The Neumann gap of a polyomino of 26 squares

· · · · A B C · · ·
· · · D E · · · · ·
· F G H I J K L M N
· O P Q R S T U · ·
V W · X · Y · · · ·
· Z · · · · · · · ·

With ∂ψ/∂n = 0 on the boundary of these 26 unit squares, the continuum −∇² has λ₁ = 0. Bound λ₂. Refine the bounds with high-order elements.

Bounds are rounded outwards (lower ones down, upper ones up). Widths come from the printed bounds.

Let m be the mean of ψ on a square. Over adjacent pairs, Σ(m − m′)² ≤ ∫|∇ψ|², and the variance within the squares is at most ∫|∇ψ|²/π². Adding the variances between and within them gives 1/λ₂ ≤ 1/a + 1/π², where a is the gap of the squares' graph Laplacian.

Dropping DH, OP, PQ, QR, RS, ST and TU leaves a tree. Join every pair of squares by its path. By Cauchy–Schwarz, 26/a is at most the largest total length of the paths through one link.

link | smaller side | sizes | each side's summed distances to it | total length
HI | FGHOPQVWXZ | 10, 16 | 25, 40 | 10×16 + 16×25 + 10×40 = 960
IJ | JKLMNSTUY | 9, 17 | 18, 48 | 9×17 + 17×18 + 9×48 = 891
GH | FGOPVWZ | 7, 19 | 15, 59 | 7×19 + 19×15 + 7×59 = 831
JK | KLMNTU | 6, 20 | 9, 68 | 6×20 + 20×9 + 6×68 = 708
FG | FOVWZ | 5, 21 | 9, 79 | 5×21 + 21×9 + 5×79 = 689
FO | OVWZ | 4, 22 | 5, 100 | 4×22 + 22×5 + 4×100 = 598
EI | ABCDE | 5, 21 | 7, 63 | 5×21 + 21×7 + 5×63 = 567
KL | LMNU | 4, 22 | 4, 89 | 4×22 + 22×4 + 4×89 = 532
OW | VWZ | 3, 23 | 2, 122 | 3×23 + 23×2 + 3×122 = 481
AE | ABC | 3, 23 | 3, 85 | 3×23 + 23×3 + 3×85 = 393
LM | MN | 2, 24 | 1, 112 | 2×24 + 24×1 + 2×112 = 296
AB | BC | 2, 24 | 1, 108 | 2×24 + 24×1 + 2×108 = 288
JS | SY | 2, 24 | 1, 80 | 2×24 + 24×1 + 2×80 = 232
HQ | QX | 2, 24 | 1, 78 | 2×24 + 24×1 + 2×78 = 228
VW | V | 1, 25 | 0, 146 | 25 + 146 = 171
WZ | Z | 1, 25 | 0, 146 | 25 + 146 = 171
MN | N | 1, 25 | 0, 136 | 25 + 136 = 161
BC | C | 1, 25 | 0, 132 | 25 + 132 = 157
LU | U | 1, 25 | 0, 114 | 25 + 114 = 139
SY | Y | 1, 25 | 0, 104 | 25 + 104 = 129
QX | X | 1, 25 | 0, 102 | 25 + 102 = 127
KT | T | 1, 25 | 0, 96 | 25 + 96 = 121
GP | P | 1, 25 | 0, 92 | 25 + 92 = 117
DE | D | 1, 25 | 0, 90 | 25 + 90 = 115
IR | R | 1, 25 | 0, 74 | 25 + 74 = 99

So a ≥ 13/480 and λ₂ ≥ 0.0270. The full Laplacian has the diagonal (2, 2, 1, 2, 3, 2, 3, 4, 4, 3, 3, 3, 2, 1, 3, 3, 4, 3, 4, 3, 2, 1, 3, 1, 1, 1). With 0.0952 taken off it, the pivots are 1.90, 1.38, 0.180, 1.90, 0.851, 1.90, 2.38, 2.64, 1.74, 2.33, 2.48, 2.50, 1.50, 0.240, 2.23, 1.63, 2.10, 0.770, 0.254, −9.32, 2.32, 0.905, 1.23, 0.768, 0.695, 3.1×10⁻⁵. Only T's is negative, so a > 0.0952 and λ₂ ≥ 0.0942. From above, try a bilinear ψ with these corner values:

  ·   ·   ·   ·  −2  −3  −3  −3   ·   ·   ·
  ·   ·   ·  −3  −2  −2  −3  −3   ·   ·   ·
  · −12 −10  −5  −2   2   9  15  19  23  24
  · −13 −11  −7  −2   4   9  14  18  23  24
−19 −17 −14  −6  −3   5   9  14  16   ·   ·
−19 −19 −19  −4  −5   8   7   ·   ·   ·   ·
  · −20 −20   ·   ·   ·   ·   ·   ·   ·   ·

Summed from A to Z, ∫|∇ψ|² = (4 + 4 + 0 + 34 + 64 + 30 + 136 + 106 + 160 + 226 + 184 + 102 + 124 + 6 + 112 + 238 + 100 + 298 + 124 + 150 + 64 + 16 + 96 + 22 + 40 + 6)/6 = 1223/3, ∫ψ² = (184 + 274 + 324 + 340 + 64 + 4776 + 2518 + 628 + 88 + 1408 + 5062 + 9852 + 15562 + 19884 + 6862 + 3364 + 778 + 184 + 1702 + 4836 + 8680 + 12328 + 10758 + 736 + 1906 + 13692)/36 = 63395/18 and ∫ψ = −9/4. Without its mean, ψ gives λ₂ ≤ 0.116. On triangles of diameter h, Crouzeix–Raviart elements with Liu's correction, and conforming linear ones, give these lower and upper bounds:

h | edges | lower | upper | width/upper | time
1 | 176 | 0.099 | 0.117 | 15% | 8 ms
1/2 | 664 | 0.1041 | 0.1112 | 6.4% | 20 ms
1/4 | 2576 | 0.1061 | 0.1090 | 2.7% | 40 ms
1/8 | 10144 | 0.1070 | 0.1082 | 1.1% | 0.3 s (also bounding λ₃ to λ₆)

The finest mesh also proves λ₃ ≥ ρ = 0.158. For a normalized trial state u of energy Λ < ρ and a field σ with div σ = −Λu and σ·n = 0 on the walls, let η² = ∫|σ − ∇u|². Lehmann–Goerisch gives 1/λ₂ ≤ 1/Λ + ρη²/(Λ²(ρ − Λ)).

degree | triangles | η² | lower | upper Λ | width/upper | time
2 | 104 | 0.00224 | 0.1023 | 0.1092 | 6.3% | 20 ms
3 | 392, graded | 2.81×10⁻⁵ | 0.107511 | 0.107600 | 0.083% | 40 ms
4 | 680, graded | 8.0×10⁻⁷ | 0.1075777 | 0.1075803 | 0.0024% | 0.1 s